Partition function of an Ising ferromagnet on a small-world ring

Spins σ = ±1 on sites a to k have H = −ΣJσσ′ over 16 bonds.
J = 1: ah, bc, bh, cd, de, ei, fg, gh, ij
J = 2: ab, ef
J = 3: ae, ak, ce, hi, jk
Bound ln Z at kT = 4.

Bounds are rounded outwards (lower ones down, upper ones up), and the gaps between them come from the printed numbers.

As a trial state, keep only the tree ab, ae, ah, ak, ce, de, ef, gh, hi, jk. Correlations multiply along it, with t₁ = tanh(1/4) = 0.2449, t₂ = tanh(1/2) = 0.4621 and t₃ = tanh(3/4) = 0.6351, so the other bonds' J⟨σσ⟩ are: bc via ae, t₂t₃²; bh via a, t₁t₂; cd via e, t₁t₃; ei via ah, t₁t₃²; fg via eah, t₁²t₂t₃; ij via hak, t₁t₃³. Gibbs–Bogoliubov adds (t₁t₂ + t₁t₃ + t₁t₃² + t₂t₃² + t₁²t₂t₃ + t₁t₃³)/T to 11 ln 2 + 2 ln cosh(1/2) + 5 ln cosh(3/4) + 3 ln cosh(1/4), so ln Z ≥ 9.407. Retuning the tree's correlations gives 9.513, with ah moving most, to 0.58.

If a random tree contains each bond with probability ρ, then H is the mean of tree models with couplings J/ρ, and convexity bounds ln Z from above. With the two trees
ah, bc, bh, ce, de, ef, gh, hi, ij, jk
ab, ae, ak, cd, ce, ef, ei, fg, hi, jk
equally likely, ln Z ≤ 11 ln 2 + (1/2) ln cosh(1) + ln cosh(3/2) + (11/2) ln cosh(1/2) + 3 ln cosh(3/4) ≤ 10.133. Weighting all spanning trees by Π|J| makes ρ = |J| times the effective resistance: it runs from about 0.35 on ah to about 0.85 on ak. The unrounded values give 10.079.

Any n sites can hold Σρ ≤ n − 1, and within that limit the best ρ evens out |J|/ρ. Taking the densest part each time, and then contracting it, gives the bonds among a, b, c, e, h, i, j, k, with Σ|J| = 22 for seven tree bonds; then cd, de, ef, fg, gh, with Σ|J| = 6 for three tree bonds. So ln Z ≤ 11 ln 2 + 7 ln cosh(11/14) + 3 ln cosh(1/2) ≤ 9.955, whatever the signs.

Splitting Z by the relative signs of some spins merges them into one, which feels the sum of their fields. Each line bounds one branch's ln Z with its own best ρ, after any constant ΣJσσ′/T among the merged spins.
a = c: field 3b + d + 6e + h + 3k; 10 ln 2 + ln cosh(3/2) + 5 ln cosh(4/5) + 3 ln cosh(1/2) ≤ 9.602
a = −c: field b − d + h + 3k; 10 ln 2 + 3 ln cosh(3/4) + 3 ln cosh(1/2) + 3 ln cosh(5/12) ≤ 8.320
a = c = b: field d + 6e + 2h + 3k; 3/4 + 9 ln 2 + ln cosh(3/2) + 4 ln cosh(13/16) + 3 ln cosh(1/2) ≤ 9.401
a = c = −b: field d + 6e + 3k; −3/4 + 9 ln 2 + ln cosh(3/2) + 3 ln cosh(3/4) + 4 ln cosh(1/2) ≤ 7.600
a = −c = b: field −d + 2h + 3k; 1/4 + 9 ln 2 + 4 ln cosh(3/4) + ln cosh(1/2) + 3 ln cosh(5/12) ≤ 7.895
a = −c = −b: field −d + 3k; −1/4 + 9 ln 2 + 3 ln cosh(3/4) + ln cosh(1/2) + 4 ln cosh(3/8) ≤ 7.159
The table sums Z over these branches and those of further splits, giving each its own retuned tree for the lower bound. The spins are picked greedily for the upper bound, in an untimed search. Gaps are relative to ln Z − 11 ln 2, which by enumeration is 2.015.
spins merged | ln Z ≥ | ln Z ≤ | gap | time
ac | 9.547 | 9.847 | 15% | 0.09 s
acb | 9.568 | 9.802 | 12% | 0.2 s
acbi | 9.596 | 9.798 | 10% | 0.3 s
acbij | 9.606 | 9.698 | 4.6% | 0.4 s
acbijd | 9.617 | 9.678 | 3.0% | 0.5 s
acbijdk | 9.617 | 9.678 | 3.0% | 1 s
acbijdkh | 9.619 | 9.681 | 3.1% | 2 s

Of two rings of 3 bonds, none is frustrated; of two rings of 4 bonds, none is frustrated. Enumeration gives the levels −28 (×2), −24 (×4), −22 (×4), −20 (×8), … and ln Z = 9.640. Bethe's choice ρ = 1 gives 9.435, which the bounds already show to be too low. At other temperatures, without branching, ln Z is bounded as follows.
T | tree ≥ | exact | reweighted ≤
16 | 7.73 | 7.75 | 7.79
8 | 8.07 | 8.12 | 8.25
2 | 15.09 | 15.14 | 15.37
1 | 28.73 | 28.74 | 28.77